Three different atoms in a one-dimensional trap

Atoms A, B and C of masses 1, 1 and 1 move on a continuous line, each in a harmonic trap with ħ = ω = 1. Pairs repel by gδ(x − x′), with g(AB) = 2, g(AC) = 3 and g(BC) = 10. E is the lowest level of even parity of the internal motion, without the centre of mass's ½.

Bounds are rounded outwards (lower ones down, upper ones up). Gaps come from the printed numbers.

In mass-scaled coordinates this is a plane oscillator, where a pair of reduced mass μ makes a δ line of strength γ = g√μ: 2√(1/2) = 1.4142 for AB, 3√(1/2) = 2.1213 for AC and 10√(1/2) = 7.0711 for BC. Each ordering fills a wedge of angle φ, with cos²φ = (1/2) × (1/2)/1² = 1/4 (60.00°) for BAC, cos²φ = (1/2) × (1/2)/1² = 1/4 (60.00°) for ABC and cos²φ = (1/2) × (1/2)/1² = 1/4 (60.00°) for ACB. Free levels are 1, 3, 3, 3, 5, 5, 5, 5, …, and hard cores on all three pairs give 1 + 180°/60.00° in BAC, so 1 ≤ E ≤ 4.

In the free state with (0, 0) quanta along and across AB, √π V = 1.4142 + 2.1213 + 7.0711 ≈ 10.607, so first order estimates 1 + 10.607/√π = 6.984, beyond even the hard-core value.

Weinstein weakens each line by letting it act on only n Hermite modes. With G their free resolvent, each negative eigenvalue of 1/γ + G(ε) is a level lifted above ε. Take ε = 2.3 and the mode exp(−x²/2), which leaves 1.8 for the motion across. On one line G = Γ(−0.65)/2Γ(−0.15) = 0.26408. Between lines √π G = Σⱼ C(2j, j) 4⁻ʲ cos²ʲφ/(2j + 1 − ε):
AB and AC: −1/1.3 + (1/8)/0.7 + (3/128)/2.7 + (5/1024)/4.7 + 0.00107/6.7 + …, so the whole series gives G = −0.32765
AB and BC: −1/1.3 + (1/8)/0.7 + (3/128)/2.7 + (5/1024)/4.7 + 0.00107/6.7 + …, so G = −0.32765
AC and BC: −1/1.3 + (1/8)/0.7 + (3/128)/2.7 + (5/1024)/4.7 + 0.00107/6.7 + …, so G = −0.32765.
On AB, AC and BC, 1/γ + G = [[0.70711 + 0.26408, −0.32765, −0.32765], [−0.32765, 0.47140 + 0.26408, −0.32765], [−0.32765, −0.32765, 0.14142 + 0.26408]], with eigenvalues −0.0068, 0.905 and 1.21. Of one free level under 2.3, none can stay, so E ≥ 2.3. At 2.35, [[1.021, −0.304, −0.304], [−0.304, 0.785, −0.304], [−0.304, −0.304, 0.455]] lifts zero of one, too few.

Rayleigh–Ritz with polynomials in each wedge's polar coordinates gives upper bounds. Gaps are relative to the shift from 1, about 1.82.
n | trial functions | lower | upper | gap | time
1 | 7 | 2.30 | 2.97 | 37% | 0.096 s
2 | 19 | 2.784 | 2.826 | 2.3% | 0.098 s
4 | 61 | 2.8190 | 2.8248 | 0.32% | 90 ms
8 | 127 | 2.8234 | 2.8248 | 0.077% | 0.12 s
16 | 271 | 2.82436 | 2.82474 | 0.021% | 0.27 s
32 | 433 | 2.82462 | 2.82474 | 0.0066% | 0.68 s
So 2.82462 ≤ E ≤ 2.82474. Eight modes give 2.251 without AB (whose trial ⟨V⟩ is 0.319), 2.188 without AC (whose trial ⟨V⟩ is 0.246) and 1.997 without BC (whose trial ⟨V⟩ is 0.103).

The same methods enclose the other low levels of this symmetry.
level | free | bounds (lower at n = 8) | all cores hard
second | 3 | [3.591457, 3.591463] | 1 + 180°/60.00° ≈ 4.000 in ABC
third | 3 | [3.840381, 3.840388] | 1 + 180°/60.00° ≈ 4.000 in ACB
fourth | 3 | [4.6909, 4.6954] | 3 + 180°/60.00° ≈ 6.000 in BAC
fifth | 5 | [5.514701, 5.514719] | 3 + 180°/60.00° ≈ 6.000 in ABC
sixth | 5 | [5.747759, 5.747760] | 3 + 180°/60.00° ≈ 6.000 in ACB

Scaling all couplings:
g(AB), g(AC), g(BC) | lower at n = 16 | upper
0.2, 0.3, 1 | 1.483030 | 1.483066
1, 1.5, 5 | 2.36057 | 2.36094
4, 6, 20 | 3.25815 | 3.25836
20, 30, 100 | 3.823527 | 3.823540